Free energy of the four-state Potts antiferromagnet on the bilayer honeycomb lattice with two types of bond

The infinite bilayer honeycomb lattice has sites A, B, C and D in each cell (x,y). With a bare letter meaning cell 0, the bonds of type 1 are the translates of A–B, A–C, A–C(−1,0), A–C(0,−1), B–D, B–D(−1,0) and B–D(0,−1); those of type 2 are the translates of C–D. Each site has one of the colours a, b, c, d, and δᵢⱼ is 1 for equal colours and 0 otherwise. The Boltzmann weight has a factor (1/8)^δᵢⱼ for each bond of type 1 and (2/3)^δᵢⱼ for each bond of type 2. Z sums these weights on a box of N sites with free boundaries. Bound p = lim (ln Z)/N, which is −βf per site.

Bounds are rounded outwards (lower ones down, upper ones up), and the gaps between them come from the printed numbers.

Give the states a, b, c, d independent probabilities (1/86, 21/43, 1/86, 21/43) on A; (21/43, 1/86, 21/43, 1/86) on B; (11/23, 1/46, 11/23, 1/46) on C; (1/46, 11/23, 1/46, 11/23) on D. By Gibbs–Bogoliubov, p is at least any state's entropy plus its mean log weight, here 0.8378 + 0.0542 ln(1/8) + 0.0104 ln(2/3), so p ≥ 0.7208.

Order the sites by y, then x, then letter, and write the weight as a product of one factor W per site, which depends on that site and on a few earlier ones, its shield. Summing over the last site turns its W into a number R(shield), and so on backwards, so each site multiplies Z by between min R and max R. Moving a positive factor from some sites in one W to their translates in another leaves p unchanged, and can make R more even. Each site is numbered 0, and its shield 1, 2, … is the first k of its list, but always includes those before the semicolon, with which it interacts.
A: C(−1,0), C(0,−1); D(−1,0), D(0,−1), C(1,−1), D(1,−1), C(2,−1)
B: A, D(−1,0), D(0,−1); D(1,−1), C(1,−1), D(2,−1), C(−1,0)
C: A; C(1,−1), B, D(1,−1), C(−1,0), C(2,−1), D(−1,0)
D: C, B; D(1,−1), C(1,−1), D(−1,0), D(2,−1), C(−1,0)
Shield states are listed up to permuting the colours.

With nothing moved, only the sites that interact with site 0 matter.
A: W = (1/8)^(δ₀₁ + δ₀₂), so R(aa) = 1/64 + 3 = 193/64, R(ab) = 2×1/8 + 2 = 9/4.
B: W = (1/8)^(δ₀₁ + δ₀₂ + δ₀₃), so R(aaa) = 1/512 + 3 = 1537/512, R(aab) = R(aba) = R(abb) = 1/64 + 1/8 + 2 = 137/64, R(abc) = 3×1/8 + 1 = 11/8.
C: W = (1/8)^δ₀₁, and R = 1/8 + 3 = 25/8 always.
D: W = (1/8)^δ₀₂ · (2/3)^δ₀₁, so R(aa) = 1/12 + 3 = 37/12, R(ab) = 2/3 + 1/8 + 2 = 67/24.
Hence 9/4 × 11/8 × 25/8 × 67/24 ≤ e^(4p) ≤ 193/64 × 1537/512 × 25/8 × 37/12, and 0.823 ≤ p ≤ 1.118.

At k = 2, move factors from 1,2 of A to 0,2 of C.
A: W = (1/8)^(δ₀₁ + δ₀₂) · (3/4)^δ₁₂, so R(aa) = 3/256 + 3×3/4 = 579/256, R(ab) = 2×1/8 + 2 = 9/4.
B: W = (1/8)^(δ₀₁ + δ₀₂ + δ₀₃), so R(aaa) = 1/512 + 3 = 1537/512, R(aab) = R(aba) = R(abb) = 1/64 + 1/8 + 2 = 137/64, R(abc) = 3×1/8 + 1 = 11/8.
C: W = (1/8)^δ₀₁ · (4/3)^δ₀₂, so R(aa) = 1/6 + 3 = 19/6, R(ab) = 1/8 + 4/3 + 2 = 83/24.
D: W = (1/8)^δ₀₂ · (2/3)^δ₀₁, so R(aa) = 1/12 + 3 = 37/12, R(ab) = 2/3 + 1/8 + 2 = 67/24.
Hence 9/4 × 11/8 × 19/6 × 67/24 ≤ e^(4p) ≤ 579/256 × 1537/512 × 83/24 × 37/12, and 0.827 ≤ p ≤ 1.071.

At k = 3, move factors from 1,2 of A to 0,2 of C; 2,3 of B to 0,3 of D and 1,2 of D to 0,3 of C.
A: W = (1/8)^(δ₀₁ + δ₀₂) · (3/4)^δ₁₂, so R(aaa) = R(aab) = 3/256 + 3×3/4 = 579/256, R(aba) = R(abb) = R(abc) = 2×1/8 + 2 = 9/4.
B: W = (1/8)^(δ₀₁ + δ₀₂ + δ₀₃) · (5/7)^δ₂₃, so R(aaa) = 0.0014 + 3×0.7143 ≈ 2.144, R(aab) = R(aba) = 0.016 + 0.125 + 2 = 2.141, R(abb) = 0.0893 + 0.0112 + 2×0.7143 ≈ 1.529, R(abc) = 3×0.125 + 1 = 1.375.
C: W = (1/8)^δ₀₁ · (4/3)^δ₀₂ · (10/9)^δ₀₃, so R(aaa) = 5/27 + 3 = 86/27, R(aab) = 1/6 + 10/9 + 2 = 59/18, R(aba) = 5/36 + 4/3 + 2 = 125/36, R(abb) = 1/8 + 40/27 + 2 = 779/216, R(abc) = 1/8 + 4/3 + 10/9 + 1 = 257/72.
D: W = (1/8)^δ₀₂ · (2/3)^δ₀₁ · (7/5)^δ₀₃ · (9/10)^δ₁₂, so R(aaa) = 21/200 + 3×9/10 = 561/200, R(aab) = 3/40 + 63/50 + 2×9/10 = 627/200, R(aba) = 14/15 + 1/8 + 2 = 367/120, R(abb) = 2/3 + 7/40 + 2 = 341/120, R(abc) = 2/3 + 1/8 + 7/5 + 1 = 383/120.
Hence, rounding outwards, 9/4 × 1.375 × 86/27 × 561/200 ≤ e^(4p) ≤ 579/256 × 2.145 × 779/216 × 383/120, and 0.829 ≤ p ≤ 1.006.

Next, arbitrary moved factors are optimized for each side separately, the lower one by a local search. The upper bound is then the Markov entropy decomposition, which replaces the entropy per site by that of a site given its shield. Gaps are relative to Δ = p − 0.4512, the gain over uniformly random states, which is 0.486 at the midpoint of the best bounds.
k | shield states | p ≥ | p ≤ | gap/Δ | time
1 | 10 | 0.826 | 1.118 | 60% | 0.1 s
2 | 11 | 0.839 | 1.070 | 48% | 0.2 s
3 | 20 | 0.861 | 1.002 | 29% | 0.2 s
4 | 60 | 0.914 | 0.960 | 9.5% | 0.4 s
5 | 204 | 0.927 | 0.955 | 5.8% | 1 s
6 | 748 | 0.931 | 0.945 | 2.9% | 6 s
7 | 2,860 | 0.932 | 0.943 | 2.3% | 4 s

The Bethe approximation, 0.9325, is not excluded by the bounds. At k = 5, the upper bound is 1.118 with nothing moved, no better with one-site factors, 0.972 with pairs, 0.957 with triples and 0.955 with four-site factors, as with all factors.

The local distribution that attains the k = 7 upper bound has, uncertified, ⟨δᵢⱼ⟩ = 0.035 on type 1 and ⟨δᵢⱼ⟩ = 0.138 on type 2, against 0.031 and 0.042 in the product state. With the weight (2/3)^(δᵢⱼ) changed to w^(δᵢⱼ), w = 4/9 gives p ≤ 0.931 and w = 1 gives p ≤ 0.960. As p is convex in ln w, with slope (1/4)⟨δᵢⱼ⟩ on type 2, chords to p ≥ 0.932 prove 0.009 ≤ ⟨δᵢⱼ⟩ ≤ 0.28, averaged over bonds of type 2.